Sturm sequences for three atoms in a Kerr cavity with three excitations

A boson a and a spin 3/2 have H = Ua†²a² + δa†a + g(a†S⁻ + aS⁺), with a†a + Sᶻ = 3/2. Enclose the two lowest levels E₀ and E₁ for
  (a) U = 3, δ = 8, g = 2
  (b) U = 1, δ = −6, g = 1
  (c) U = −2, δ = 8, g = 3
  (d) U = −1, δ = −6, g = 1

Bounds are rounded outwards (lower ones down, upper ones up), and square roots are rounded up. Percentages come from the rounded numbers as printed, and are rounded up.

(a) In the states with k photons, for k = 0 to 3, H is tridiagonal, and the squared element from k to k + 1 is cₖ = g²(k + 1)(3 − k)(k + 1). The diagonal is d = (0, 8, 22, 42), and c = (12, 32, 36). With √c ≤ (3.5, 5.7, 6), Gershgorin gives E₀ ≥ −3.5. Gaussian elimination writes H − E as a sum of squares, weighted by the pivots q₀ = d₀ − E and qₖ₊₁ = dₖ₊₁ − E − cₖ/qₖ. By Sylvester's law of inertia, as many are negative as there are levels below E. They are exact fractions, shown rounded:
E | pivots (rounded) | levels below E
−1.5 | 1.50, 1.50, 2.17, 26.88 | 0
−1.4 | 1.40, 0.83, −15.22, 45.77 | 1
7.3 | −7.30, 2.34, 1.05, 0.32 | 1
7.4 | −7.40, 2.22, 0.20, −148.97 | 2
So −1.5 < E₀ < −1.4 and 7.3 < E₁ < 7.4. E₁ − E₀ is 8.8 to within 1.2%.

(b) The diagonal is d = (0, −6, −10, −12), and c = (3, 8, 9). With √c ≤ (1.8, 2.9, 3), Gershgorin gives E₀ ≥ −15.9.
E | pivots (rounded) | levels below E
−14.6 | 14.60, 8.39, 3.65, 0.13 | 0
−14.5 | 14.50, 8.29, 3.54, −0.05 | 1
−9.4 | 9.40, 3.08, −3.20, 0.22 | 1
−9.3 | 9.30, 2.98, −3.39, −0.04 | 2
So −14.6 < E₀ < −14.5 and −9.4 < E₁ < −9.3. E₁ − E₀ is 5.2 to within 2.0%.

(c) The diagonal is d = (0, 8, 12, 12), and c = (27, 72, 81). With √c ≤ (5.2, 8.5, 9), Gershgorin gives E₀ ≥ −5.7.
E | pivots (rounded) | levels below E
−4.5 | 4.50, 6.50, 5.42, 1.56 | 0
−4.4 | 4.40, 6.26, 4.91, −0.11 | 1
1.4 | −1.40, 25.89, 7.82, 0.24 | 1
1.5 | −1.50, 24.50, 7.56, −0.21 | 2
So −4.5 < E₀ < −4.4 and 1.4 < E₁ < 1.5. E₁ − E₀ is 5.9 to within 1.7%.

(d) The diagonal is d = (0, −6, −14, −24), and c = (3, 8, 9). With √c ≤ (1.8, 2.9, 3), Gershgorin gives E₀ ≥ −27.
E | pivots (rounded) | levels below E
−24.9 | 24.90, 18.78, 10.47, 0.04 | 0
−24.8 | 24.80, 18.68, 10.37, −0.07 | 1
−14.2 | 14.20, 7.99, −0.80, 1.43 | 1
−14.1 | 14.10, 7.89, −0.91, −0.06 | 2
So −24.9 < E₀ < −24.8 and −14.2 < E₁ < −14.1. E₁ − E₀ is 10.7 to within 1.0%.